Testing six moments of three qubits

X, Y, Z are Pauli matrices. Does any state have these means?
  (a) ⟨X₁⟩ = 0.4, ⟨X₃⟩ = 0.3, ⟨X₁X₃⟩ = 0.8, ⟨Y₁Y₃⟩ = 1, ⟨Z₁X₂⟩ = −0.2, ⟨Z₁X₂X₃⟩ = −0.4
  (b) ⟨X₁⟩ = −0.4, ⟨X₃⟩ = 0, ⟨X₁X₃⟩ = 1, ⟨Y₁Y₃⟩ = 0.3, ⟨Z₁X₂⟩ = −0.1, ⟨Z₁X₂X₃⟩ = −0.3
  (c) ⟨X₁⟩ = 0.4, ⟨X₃⟩ = −0.4, ⟨X₁X₃⟩ = 0, ⟨Y₁Y₃⟩ = 0, ⟨Z₁X₂⟩ = 0.2, ⟨Z₁X₂X₃⟩ = −0.4
  (d) ⟨X₁⟩ = 0.6, ⟨X₃⟩ = 0.2, ⟨X₁X₃⟩ = −0.4, ⟨Y₁Y₃⟩ = 0.2, ⟨Z₁X₂⟩ = 0.5, ⟨Z₁X₂X₃⟩ = −0.4

(a) For A = x₁ + x₂·X₁ + x₃·iY₁X₂ + x₄·X₁X₃ + x₅·iZ₁Y₃ with real x, every state has ⟨A†A⟩ = xᵀMx ≥ 0. Here Mᵢⱼ is the real part of ⟨Oᵢ†Oⱼ⟩, for the operators O in A:
  M₁₁ = 1; M₁₂ = ⟨X₁⟩; M₁₃ = 0; M₁₄ = ⟨X₁X₃⟩; M₁₅ = 0
  M₂₂ = 1; M₂₃ = −⟨Z₁X₂⟩; M₂₄ = ⟨X₃⟩; M₂₅ = ⟨Y₁Y₃⟩
  M₃₃ = 1; M₃₄ = −⟨Z₁X₂X₃⟩; M₃₅ = 0
  M₄₄ = 1; M₄₅ = 0
  M₅₅ = 1
With the given numbers, M = [[1, 0.4, 0, 0.8, 0], [0.4, 1, 0.2, 0.3, 1], [0, 0.2, 1, 0.4, 0], [0.8, 0.3, 0.4, 1, 0], [0, 1, 0, 0, 1]]. No principal 2 × 2 minor is negative. Completing squares,
  10xᵀMx = 10(x₂ + x₅)² + (2/5)(5x₁ + 2x₂ + 4x₄)² + (2/5)(x₂ + 5x₃ + 2x₄)² + (1/2)(−x₂ + 2x₄)² − (5/2)x₂².

The squared forms are independent, so a negative coefficient makes xᵀMx negative for some x, and no state has these means. For example, A = 1 − 2X₁ + 2iZ₁Y₃ demands 9 − 4⟨X₁⟩ − 8⟨Y₁Y₃⟩ ≥ 0, but 9 − 4·0.4 − 8 = −0.6.

(b) With the given numbers, M = [[1, −0.4, 0, 1, 0], [−0.4, 1, 0.1, 0, 0.3], [0, 0.1, 1, 0.3, 0], [1, 0, 0.3, 1, 0], [0, 0.3, 0, 0, 1]]. Completing squares,
  10xᵀMx = (1/10)(3x₂ + 10x₅)² + (2/5)(5x₁ − 2x₂ + 5x₄)² + (1/10)(x₂ + 10x₃ + 3x₄)² + (37/20)(2x₂ + x₄)² − (11/4)x₄².

No state has these means: A = 2 + X₁ − 2X₁X₃ demands 9 + 4⟨X₁⟩ − 8⟨X₁X₃⟩ − 4⟨X₃⟩ ≥ 0, but 9 + 4·(−0.4) − 8 = −0.6.

(c) With the given numbers, M = [[1, 0.4, 0, 0, 0], [0.4, 1, −0.2, −0.4, 0], [0, −0.2, 1, 0.4, 0], [0, −0.4, 0.4, 1, 0], [0, 0, 0, 0, 1]]. Completing squares,
  5xᵀMx = 5x₅² + (1/5)(5x₁ + 2x₂)² + (1/5)(−x₂ + 5x₃ + 2x₄)² + (4/25)(5x₂ − 2x₄)² + (89/25)x₄².

No square has a negative coefficient, which proves nothing by itself. But the means are those of 2|↑↑↑⟩ − |↑↑↓⟩ − |↑↓↓⟩ − 2|↓↓↓⟩ (with Z = 1 on ↑), of squared norm 10.

(d) With the given numbers, M = [[1, 0.6, 0, −0.4, 0], [0.6, 1, −0.5, 0.2, 0.2], [0, −0.5, 1, 0.4, 0], [−0.4, 0.2, 0.4, 1, 0], [0, 0.2, 0, 0, 1]]. Completing squares,
  10xᵀMx = (2/5)(x₂ + 5x₅)² + (2/5)(5x₁ + 3x₂ − 2x₄)² + (1/10)(−5x₂ + 10x₃ + 4x₄)² + (2/85)(16x₂ + 17x₄)² − (429/170)x₂².

No state has these means: A = 1 − X₁ − iY₁X₂ + X₁X₃ demands 4 − 2⟨X₁⟩ + 2⟨X₁X₃⟩ − 2⟨Z₁X₂⟩ − 2⟨X₃⟩ + 2⟨Z₁X₂X₃⟩ ≥ 0, but 4 − 2·0.6 + 2·(−0.4) − 2·0.5 − 2·0.2 + 2·(−0.4) = −0.2.